LiHe₃⁸⁺ as a chain of two pairs: a lower bound from the local energy of a combination of Slater functions

An electron moves around these fixed nuclei, with positions (x, y, z) in bohr:
  1: charge 3 at (0, 0, −0.659)
  2: charge 2 at (0, 0, −0.059)
  3: charge 2 at (0, 0, 0.841)
  4: charge 2 at (0, 0, 1.441)
E is the ground-state energy. In atomic units, without the constant repulsion between the nuclei, H = −∇²/2 + V, where V is the sum over the nuclei of −(charge)/(distance from the nucleus). Write Δ for ∇².
A variational calculation with many Gaussians gives E ≈ −10.78 (computed). The task is to prove a lower bound without a basis set.

Terms that are alike share a coefficient, and are written as sums:
  Σ is over all the nuclei
  Σ_A is over nucleus 1
  Σ_B is over nucleus 2
  Σ_C is over nucleus 3
  Σ_D is over nucleus 4
  Σ_K is over the pair (1, 2), 0.60 apart
  Σ_L is over the pair (3, 4), 0.60 apart
  Σ_M is over the pair (2, 3), 0.90 apart
Inside a sum, a is the electron's distance from the first nucleus and b from the second. So |∇a| = 1 and Δa = 2/a, and c = ∇a·∇b is the cosine of the angle between the directions to the two nuclei. Also r² = x² + y² + z².

For a positive function P, which may have cusps but no kink across a surface, the local energy of φ = P is
  W = Hφ/φ = V − ΔP/(2P).
For any state ψ, integration by parts gives ⟨ψ|H − W|ψ⟩ = ∫|∇ψ − ψ∇φ/φ|²/2 ≥ 0, so E ≥ inf W (Barta's inequality). If P is a linear combination of fixed functions, W ≥ a given bound is one linear constraint on the coefficients for each point, so the best bound comes from linear programs, and needs no integrals. Only a few constraints are active. Adding a multiple of f to P changes W at the rate ((V − W)f − Δf/2)/P. The sum of these rates, weighted by the active constraints' Lagrange multipliers, is the rate at which the best bound starts to change, so it gives the coefficient's sign. The exception is an f that outgrows P far away, as a negative coefficient would then make P negative. Limits are for ε → 0⁺. Where W diverges, the constraint is that its leading coefficient is not negative, and the rates are those of that coefficient. The rates use the printed coefficients. Multipliers and optimized values are only computed. The multipliers add up to 1, apart from those where W diverges, and negligible ones are left out. “Proved” means that P > 0 and W ≥ the bound were verified for all configurations by interval arithmetic on boxes, with 1/r as a coordinate far away, and with each pole bounded through its coefficient. Proved bounds are rounded down, and the gaps and their percentages come from the bounds and E as printed.

Far away, W tends to −k²/2 if P falls off as exp(−kr), so the bound can only approach E if k ≤ √(−2E) ≈ 4.64. Start with equal orbitals on all the nuclei, P = Σ(exp(−4.2a)). At a nucleus, W has a pole with coefficient 4.2/P minus the charge. For one nucleus of each kind:
  nucleus 1: P ≈ 1.082, coefficient 0.882
  nucleus 2: P ≈ 1.105, coefficient 1.801
  nucleus 3: P ≈ 1.105, coefficient 1.801
  nucleus 4: P ≈ 1.082, coefficient 1.882
No pole is negative, and E ≥ −14.6 is proved, which leaves a gap of 3.8 to the computed E. W is lowest at (0, 0, −0.39), 0.27 from nucleus 1, which is constraint (1).

Each new term comes from a scan of simple ones, with exponents and constants sized from the variational calculation. Every candidate in turn is added, with all the coefficients roughly optimized, and is set aside if that fails or makes them very large. One of the rest is picked by how close its bound comes to the computed E, with a penalty for a long formula. The other candidates shown are sampled afterwards, favouring those that gain, but leaving out any that beat it or nearly tie. Pairs of the candidates shown are tried too, though some may be skipped. A pair is kept only if it looks clearly better than those tried that include the term picked and have no tiny coefficient. The search also tries dropping a term that it added earlier. These tries are reported only when they are adopted.

Round 1. About 130 candidates are tried for a term βf, including these:
  f = z² exp(−4.2√(0.2 + r²))/(0.2 + r²), Δf = (2/(0.2 + r²) − 29.4z²/((0.2 + r²)√(0.2 + r²)) − 14z²/(0.2 + r²)² + 17.64r²z²/(0.2 + r²)² + 21r²z²/((0.2 + r²)²√(0.2 + r²)) + 8r²z²/(0.2 + r²)³) exp(−4.2√(0.2 + r²)).
  f = Σ_K((a − b) exp(−4.2a)), Δf = Σ_K((2/a − 2/b − 16.8 + 8.4b/a + 17.64a − 17.64b + 8.4c) exp(−4.2a)).
  f = Σ_L((a − b)² exp(−2.1a − 2.1b)), Δf = Σ_L((4(a − b)/a − 4.2(a − b)²/a − 4(a − b)/b − 4.2(a − b)²/b + 4(1 − c) + 8.82(1 + c)(a − b)²) exp(−2.1a − 2.1b)).
  f = Σ_M(a² exp(−4.2b)), Δf = Σ_M((6 − 8.4a²/b + 17.64a² − 16.8ac) exp(−4.2b)). It outgrows P far away, so β ≥ 0.
  f = Σ_L((a − b) exp(−4.2a)), Δf = Σ_L((2/a − 2/b − 16.8 + 8.4b/a + 17.64a − 17.64b + 8.4c) exp(−4.2a)).
  f = Σ_B(exp(−6a)), Δf = Σ_B((36 − 12/a) exp(−6a)).
With all the coefficients optimized again:
  f | rate at (1) | best β | bound
  z² exp(−4.2√(0.2 + r²))/(0.2 + r²) | 1.0 | 1.2 | −13.4
  Σ_K((a − b) exp(−4.2a)) | 4.3 | 0.22 | −13.6
  Σ_L((a − b)² exp(−2.1a − 2.1b)) | −0.011 | −4.6 | −14.5
  Σ_M(a² exp(−4.2b)) | −0.014 | no gain (meaning under about 1% of what is left to gain)
  Σ_L((a − b) exp(−4.2a)) | 0.061 | 0.69 | −14.5
  Σ_B(exp(−6a)) | −1.3 | −0.50 | −13.9
Keep z² exp(−4.2√(0.2 + r²))/(0.2 + r²), so that P = Σ(exp(−4.2a)) + βz² exp(−4.2√(0.2 + r²))/(0.2 + r²).
With β = 1.2, E ≥ −13.5 is proved, which leaves a gap of 2.7.
At the optimum, the active constraints are:
  (1) (0.52, 0, 0.03), 0.53 from nucleus 2: multiplier 0.5
  (2) (0, 0, −0.41), 0.25 from nucleus 1: multiplier 0.5

Round 2. About 130 candidates are tried for a term γf, including these:
  f = Σ_D(a exp(−4.2a)), Δf = Σ_D((2/a − 16.8 + 17.64a) exp(−4.2a)). It outgrows P far away, so γ ≥ 0.
  f = Σ_M(exp(−3.36a − 0.84b)), Δf = Σ_M((−6.72/a − 1.68/b + 0.7056(17 + 8c)) exp(−3.36a − 0.84b)).
  f = Σ_B(exp(−4.2a)/(0.5 + a)), Δf = Σ_B((−8.4/(a(0.5 + a)) + 17.64/(0.5 + a) − 2/(a(0.5 + a)²) + 8.4/(0.5 + a)² + 2/(0.5 + a)³) exp(−4.2a)).
  f = Σ_B(exp(−6a)).
  f = Σ_M(ab exp(−2.1a − 2.1b)), Δf = Σ_M((2a/b + 2b/a − 4.2a(2 + c) − 4.2b(2 + c) + 2c + 8.82ab(1 + c)) exp(−2.1a − 2.1b)). It outgrows P far away, so γ ≥ 0.
With all the coefficients optimized again:
  f | rates at (1), (2) | weighted sum | best γ | bound
  Σ_D(a exp(−4.2a)) | −0.016, −0.014 | −0.015 | no gain
  Σ_M(exp(−3.36a − 0.84b)) | 1.4, −0.95 | 0.23 | 0.36 | −13.41
  Σ_B(exp(−4.2a)/(0.5 + a)) | −0.88, −2.9 | −1.9 | −0.24 | −12.94
  Σ_B(exp(−6a)) | −1.1, −1.5 | −1.3 | −0.50 | −12.72
  Σ_M(ab exp(−2.1a − 2.1b)) | 0.85, −0.093 | 0.38 | 2.2 | −13.17
Keep Σ_B(exp(−6a)), so that P = Σ(exp(−4.2a)) + βz² exp(−4.2√(0.2 + r²))/(0.2 + r²) + γ Σ_B(exp(−6a)).
With γ = −0.49 and β = 1.1, E ≥ −12.76 is proved, which leaves a gap of 2.0.
At the optimum, the active constraints are:
  (1) (0.54, 0, 0.03), 0.55 from nucleus 2: multiplier 0.52
  (2) (0, 0, −0.4), 0.26 from nucleus 1: multiplier 0.48
  (3) (ε, 0, −0.059), on nucleus 2: the coefficient of 1/ε in W, multiplier 0.25

Round 3. So far k = 4.2. Try other values in P = Σ(exp(−ka)) + βz² exp(−k√(0.2 + r²))/(0.2 + r²) + γ Σ_B(exp(−6a)), optimizing the coefficients for each:
  k = 3.3: −15.10
  k = 3.7: −12.83
  k = 4: −12.61
  k = 4.2: −12.72
  k = 4.3: −12.83
  k = 4.6: −13.45
Keep k = 4, so that P = Σ(exp(−4a)) + βz² exp(−4√(0.2 + r²))/(0.2 + r²) + γ Σ_B(exp(−6a)).
With γ = −0.43 and β = 1.3, E ≥ −12.64 is proved, which leaves a gap of 1.9.
At the optimum, the active constraints are:
  (1) (0, 0, −0.42), 0.24 from nucleus 1: multiplier 0.59
  (2) (0.46, 0, 0.02), 0.47 from nucleus 2: multiplier 0.41
  (3) (ε, 0, −0.059), on nucleus 2: the coefficient of 1/ε in W, multiplier 0.26

Round 4. About 130 candidates are tried for a term δf, including these:
  f = Σ_K((a − b) exp(−4a)), Δf = Σ_K((2/a − 2/b − 16 + 8b/a + 16a − 16b + 8c) exp(−4a)).
  f = z² exp(−6√(0.2 + r²)), Δf = (2 + 36r²z²/(0.2 + r²) + 6r²z²/((0.2 + r²)√(0.2 + r²)) − 42z²/√(0.2 + r²)) exp(−6√(0.2 + r²)).
  f = Σ_A(a³ exp(−4a)), Δf = Σ_A((12a − 32a² + 16a³) exp(−4a)). It outgrows P far away, so δ ≥ 0.
  f = Σ_K((a² − b²) exp(−6a)), Δf = Σ_K((−36a + 12b²/a + 36a² − 36b² + 24bc) exp(−6a)).
  f = z² exp(−4√(0.5 + r²))/(0.5 + r²), Δf = (2/(0.5 + r²) − 28z²/((0.5 + r²)√(0.5 + r²)) − 14z²/(0.5 + r²)² + 16r²z²/(0.5 + r²)² + 20r²z²/((0.5 + r²)²√(0.5 + r²)) + 8r²z²/(0.5 + r²)³) exp(−4√(0.5 + r²)).
  f = z² exp(−6√(0.5 + r²)), Δf = (2 + 36r²z²/(0.5 + r²) + 6r²z²/((0.5 + r²)√(0.5 + r²)) − 42z²/√(0.5 + r²)) exp(−6√(0.5 + r²)).
With all the coefficients optimized again:
  f | rates at (1), (2), (3) | weighted sum | best δ | bound
  Σ_K((a − b) exp(−4a)) | 4.0, 0.29, −0.030 | 2.5 | 0.44 | −12.00
  z² exp(−6√(0.2 + r²)) | 0.068, −0.11, −0.00068 | −0.0052 | −29 | −12.51
  Σ_A(a³ exp(−4a)) | −0.45, 0.41, −0.058 | −0.11 | no gain
  Σ_K((a² − b²) exp(−6a)) | 2.8, 0.063, −0.029 | 1.7 | 0.49 | −12.04
  z² exp(−4√(0.5 + r²))/(0.5 + r²) | 0.10, −0.25, −0.0012 | −0.044 | −6.5 | −12.39
  z² exp(−6√(0.5 + r²)) | 0.012, −0.033, −0.00015 | −0.0065 | −42 | −12.40
Keep Σ_K((a − b) exp(−4a)), so that P = Σ(exp(−4a)) + βz² exp(−4√(0.2 + r²))/(0.2 + r²) + γ Σ_B(exp(−6a)) + δ Σ_K((a − b) exp(−4a)).
With δ = 0.4, γ = −0.43 and β = 0.6, E ≥ −12.01 is proved, which leaves a gap of 1.2.
At the optimum, the active constraints are:
  (1) (0.552, 0, 0.268), 0.64 from nucleus 2: multiplier 1
  (2) (ε, 0, −0.059), on nucleus 2: the coefficient of 1/ε in W, multiplier 0.19
  (3) (ε, 0, −0.659), on nucleus 1: the coefficient of 1/ε in W, multiplier 0.0053

Round 5. About 120 candidates are tried for a term ηf, including these:
  f = Σ_B(exp(−4a)/(0.5 + a)), Δf = Σ_B((−8/(a(0.5 + a)) + 16/(0.5 + a) − 2/(a(0.5 + a)²) + 8/(0.5 + a)² + 2/(0.5 + a)³) exp(−4a)).
  f = Σ_D(exp(−6a)), Δf = Σ_D((36 − 12/a) exp(−6a)).
  f = Σ_C(a exp(−4a)), Δf = Σ_C((2/a − 16 + 16a) exp(−4a)). It outgrows P far away, so η ≥ 0.
  f = Σ_L((b² − a²) exp(−6b)), Δf = Σ_L((12a²/b − 36b − 36a² + 24ac + 36b²) exp(−6b)).
  f = Σ_M((a + b) exp(−2a − 2b)), Δf = Σ_M((2/a + 2/b − 16 − 4a/b − 4b/a + 8a + 8b − 8c + 8ac + 8bc) exp(−2a − 2b)). It outgrows P far away, so η ≥ 0.
  f = Σ_L(exp(−4a)/(1 + b)), Δf = Σ_L((−8/(a(1 + b)) + 16/(1 + b) − 2/(b(1 + b)²) + 8c/(1 + b)² + 2/(1 + b)³) exp(−4a)).
  f = Σ_L(exp(−2a − 4b)), Δf = Σ_L((−4/a − 8/b + 20 + 16c) exp(−2a − 4b)).
With all the coefficients optimized again:
  f | rates at (1), (2), (3) | weighted sum | best η | bound
  Σ_B(exp(−4a)/(0.5 + a)) | −1.3, 11, −0.30 | 0.79 | 0.84 | −11.61
  Σ_D(exp(−6a)) | −0.035, −0.00035, −0.000012 | −0.035 | −0.45 | −11.98
  Σ_C(a exp(−4a)) | 0.62, −0.070, −0.013 | 0.61 | 0.92 | −11.69
  Σ_L((b² − a²) exp(−6b)) | −0.017, −0.00051, −0.000026 | −0.017 | no gain
  Σ_M((a + b) exp(−2a − 2b)) | 2.6, −0.24, −0.11 | 2.6 | 0.21 | −11.57
  Σ_L(exp(−4a)/(1 + b)) | −0.33, −0.031, −0.0029 | −0.34 | −0.17 | −11.94
  Σ_L(exp(−2a − 4b)) | −0.084, −0.0012, −0.000040 | −0.084 | no gain
Keep Σ_M((a + b) exp(−2a − 2b)), so that P = Σ(exp(−4a)) + βz² exp(−4√(0.2 + r²))/(0.2 + r²) + γ Σ_B(exp(−6a)) + δ Σ_K((a − b) exp(−4a)) + η Σ_M((a + b) exp(−2a − 2b)).
With η = 0.21, δ = 0.42, γ = −0.428 and β = 0.54, E ≥ −11.59 is proved, which leaves a gap of 0.81.
At the optimum, the active constraints are:
  (1) (0, 0, 1.13), 0.29 from nucleus 3: multiplier 0.858
  (2) (0.36, 0, 0.42), 0.55 from nucleus 3: multiplier 0.1
  (3) (0.51, 0, 0.09), 0.53 from nucleus 2: multiplier 0.04
  (4) (0.07, 0, −0.4), 0.27 from nucleus 1: multiplier 0.002
  (5) (ε, 0, −0.059), on nucleus 2: the coefficient of 1/ε in W, multiplier 0.031

Round 6. About 120 candidates are tried for a term ζf, including these:
  f = Σ_L(a exp(−4b)), Δf = Σ_L((2/a − 8a/b + 16a − 8c) exp(−4b)).
  f = Σ_C(exp(−4a)/(0.5 + a)), Δf = Σ_C((−8/(a(0.5 + a)) + 16/(0.5 + a) − 2/(a(0.5 + a)²) + 8/(0.5 + a)² + 2/(0.5 + a)³) exp(−4a)).
  f = Σ_K(exp(−4b)/(1 + a)), Δf = Σ_K((−8/(b(1 + a)) + 16/(1 + a) − 2/(a(1 + a)²) + 8c/(1 + a)² + 2/(1 + a)³) exp(−4b)).
  f = Σ_K(exp(−2a − 4b)), Δf = Σ_K((−4/a − 8/b + 20 + 16c) exp(−2a − 4b)).
With all the coefficients optimized again:
  f | rates at (1), (2), (3), (4), (5) | weighted sum | best ζ | bound
  Σ_L(a exp(−4b)) | −3.4, −0.021, −0.019, −0.016, −0.0060 | −2.9 | −0.0067 | −11.57
  Σ_C(exp(−4a)/(0.5 + a)) | −1.0, −1.5, −0.55, −0.10, −0.052 | −1.0 | −0.21 | −11.51
  Σ_K(exp(−4b)/(1 + a)) | −0.054, −0.48, −0.30, 0.20, 1.7 | −0.053 | no gain
  Σ_K(exp(−2a − 4b)) | −0.0071, −0.34, −0.60, 2.1, 0.80 | −0.035 | no gain
Keep Σ_C(exp(−4a)/(0.5 + a)), so that P = Σ(exp(−4a)) + βz² exp(−4√(0.2 + r²))/(0.2 + r²) + γ Σ_B(exp(−6a)) + δ Σ_K((a − b) exp(−4a)) + η Σ_M((a + b) exp(−2a − 2b)) + ζ Σ_C(exp(−4a)/(0.5 + a)).
With ζ = −0.2, η = 0.2, δ = 0.426, γ = −0.43 and β = 0.56, E ≥ −11.52 is proved, which leaves a gap of 0.74.
At the optimum, the active constraints are:
  (1) (0.11, 0, −0.41), 0.27 from nucleus 1: multiplier 0.53
  (2) (0.53, 0, 0.05), 0.54 from nucleus 2: multiplier 0.41
  (3) (0, 0, −0.71), 0.051 from nucleus 1: multiplier 0.06
  (4) (ε, 0, −0.059), on nucleus 2: the coefficient of 1/ε in W, multiplier 0.31
  (5) (ε, 0, 0.841), on nucleus 3: the coefficient of 1/ε in W, multiplier 0.025

Round 7. About 120 candidates are tried for a term κf, including these:
  f = Σ_A(a² exp(−4a)), Δf = Σ_A((6 − 24a + 16a²) exp(−4a)). It outgrows P far away, so κ ≥ 0.
  f = Σ_B(exp(−15a)), Δf = Σ_B((225 − 30/a) exp(−15a)).
  f = Σ_K(exp(−2a − 2b)), Δf = Σ_K((−4/a − 4/b + 8 + 8c) exp(−2a − 2b)).
  f = Σ_K((a − b)² exp(−2a − 2b)), Δf = Σ_K((4(a − b)/a − 4(a − b)²/a − 4(a − b)/b − 4(a − b)²/b + 4(1 − c) + 8(1 + c)(a − b)²) exp(−2a − 2b)).
With all the coefficients optimized again:
  f | rates at (1), (2), (3), (4), (5) | weighted sum | best κ | bound
  Σ_A(a² exp(−4a)) | −0.55, 0.37, −3.0, −0.088, −0.016 | −0.35 | no gain
  Σ_B(exp(−15a)) | −0.58, −0.15, −0.012, 18, −0.0000039 | 5.2 | 0.061 | −11.35
  Σ_K(exp(−2a − 2b)) | 2.1, −0.018, −6.5, −0.0015, −0.023 | 0.71 | 0.24 | −11.39
  Σ_K((a − b)² exp(−2a − 2b)) | −1.7, −0.0056, 5.3, 0.49, −0.0084 | −0.43 | −0.48 | −11.37
Keep Σ_B(exp(−15a)), so that P = Σ(exp(−4a)) + βz² exp(−4√(0.2 + r²))/(0.2 + r²) + γ Σ_B(exp(−6a)) + δ Σ_K((a − b) exp(−4a)) + η Σ_M((a + b) exp(−2a − 2b)) + ζ Σ_C(exp(−4a)/(0.5 + a)) + κ Σ_B(exp(−15a)).
With κ = 0.06, ζ = −0.21, η = 0.14, δ = 0.43, γ = −0.55 and β = 0.45, E ≥ −11.37 is proved, which leaves a gap of 0.59.

So far, P = Σ(exp(−4a)) + 0.45z² exp(−4√(0.2 + r²))/(0.2 + r²) − 0.55 Σ_B(exp(−6a)) + 0.43 Σ_K((a − b) exp(−4a)) + 0.14 Σ_M((a + b) exp(−2a − 2b)) − 0.21 Σ_C(exp(−4a)/(0.5 + a)) + 0.06 Σ_B(exp(−15a))
gives E ≥ −11.37. The gap is 5.5% of the binding energy, −E.

The search went further. Those steps are left out, as each gained little or was not proved, but they did lead to a better bound. The best one proved is E ≥ −11.33, which leaves a gap of 0.55, and comes from
  P = Σ(exp(−4a)) + 0.47z² exp(−4√(0.2 + r²))/(0.2 + r²) − 0.552 Σ_B(exp(−6a)) + 0.43 Σ_K((a − b) exp(−4a)) + 0.14 Σ_M((a + b) exp(−2a − 2b)) − 0.229 Σ_C(exp(−4a)/(0.5 + a)) + 0.06 Σ_B(exp(−15a)) − 0.6 Σ_D(exp(−4a)).